Is NO₂⁺ linear or bent?

Let ρ be the departure of the O–N–O angle of NO₂⁺ from 180°, in radians, and model the bend as motion in a whole plane with radius ρ. In cm⁻¹,

H = −5.5∇² + V, V = 18290ρ² + 2840ρ⁴.

V was fitted to CCSD(T)/def2-TZVPP energies along a relaxed scan to ρ = 0.8 (rms error 1 cm⁻¹), and K = 5.5 comes from the mass-weighted length of that path's inner part; the rounded numbers define H. Its levels E(n, ℓ) have n radial nodes and angular momentum ℓ. Bound γ = 1 − 4[E(0,1) − E(0,0)]/[E(1,0) − E(0,0)], which is −1 for a harmonic linear molecule and +1 for a rigidly bent one. All claims are about this model, not about experiment.

Bounds, including derived ones, are rounded outwards (lower ones down, upper ones up). Slacks come from the printed numbers.

V is lowest at 180°, with harmonic quantum 2√(5.5·18290) = 634.3. Put t = ρ². The uncertainty relation in sector ℓ is ⟨−∇²⟩⟨t⟩ ≥ (ℓ + 1)², so a line under V(t) gives a bound. V exceeds its tangent at t = b by 2840(t − b)². For ℓ = 0, b = 0.02 gives −1.136 + 2√(5.5·18403.6), so E(0,0) ≥ 635.16. For ℓ = 1, b = 0.03 gives −2.56 + 4√(5.5·18460.4), so E(0,1) ≥ 1272.0. For ℓ = 2, b = 0.05 gives −7.10 + 6√(5.5·18574), so E(0,2) ≥ 1910.6.

From above, the radial function ρ^p exp(−kt) has ⟨tʲ⟩ = (p + 1)…(p + j)/(2k)ʲ and kinetic energy 2Kk(1 + ℓ²/p), or 2Kk at ℓ = 0. For ℓ = 0, p = 0 and k = 29 give kinetic energy 319.00000 and ⟨V⟩ = 315.34483 + 1.68847, so E(0,0) ≤ 636.0333. For ℓ = 1, p = 1 and k = 29.1 give kinetic energy 640.20000 and ⟨V⟩ = 628.52234 + 5.03064, so E(0,1) ≤ 1273.7530. For ℓ = 2, p = 2 and k = 29.1 give kinetic energy 960.30000 and ⟨V⟩ = 942.78351 + 10.06129, so E(0,2) ≤ 1913.1448.

Barta's bound, the least local energy Hψ/ψ of a nodeless radial function, can follow the shape of V. The function exp(−30.4187t)(1 + 1.51t)^1 has local energy

(635.991 + 1925.33t + 1176.65t² + 3864.88t³ + 6475.48t⁴)/(1 + 1.51t)²,

which dips to 635.9914 at t = 0 and 635.9931 at t = 0.033. The table gives its minimum, checked by Sturm's theorem, and each bound's slack, which is its distance to the opposite bound in the last row of the final table, relative to the zero-point energy 636.0.

ℓ | Barta's function | bound | slack | slack of the tangent | slack from above
0 | exp(−30.4187t)(1 + 1.51t)^1 | 635.991 | 0.0065% | 0.14% | 0.00019%
1 | ρ exp(−32.8946t)(1 + 0.572t)^6.9 | 1273.703 | 0.0072% | 0.27% | 0.00069%
2 | ρ² exp(−33.3432t)(1 + 0.525t)^8.3 | 1913.053 | 0.013% | 0.40% | 0.0013%

E(1,0) has a node, so Barta's bound does not reach it. Write V = −15.55184 + 18710.32ρ² + 2840(ρ² − 0.074)², and replace the square of R = ρ² − 0.074 by RPR ≤ R², where P projects on N states of the oscillator in front, as Bazley and Fox do. That lowers every level and leaves a finite matrix. With Ritz values from above, in N + 1 states:

N | E(0,0) | E(0,1) | E(0,2) | E(1,0) | γ | time
1 | [635.20, 636.04] | [1272.0, 1273.8] | [1910.6, 1913.2] | [1910.0, 1914.9] | [−1.006, −0.987] | 9 ms
2 | [636.03209, 636.03213] | [1273.7486, 1273.7487] | [1913.1365, 1913.1366] | [1911.4, 1914.9] | [−1.0002, −0.9946] | 10 ms
3 | [636.03211, 636.03213] | [1273.7486, 1273.7487] | [1913.1365, 1913.1366] | [1914.8143, 1914.8145] | [−0.994763, −0.994761] | 10 ms

So in this model NO₂⁺ is close to the linear limit. E(1,0) − E(0,2), which is zero for an oscillator, lies in [1.6777, 1.6780]; first order in 2840ρ⁴ gives 2·2840·5.5/18290 = 1.71.

Gaps and ratios use the printed bounds unless stated. Intermediate decimals and uncertified values are each rounded from full precision. The verdict uses the row N = 3.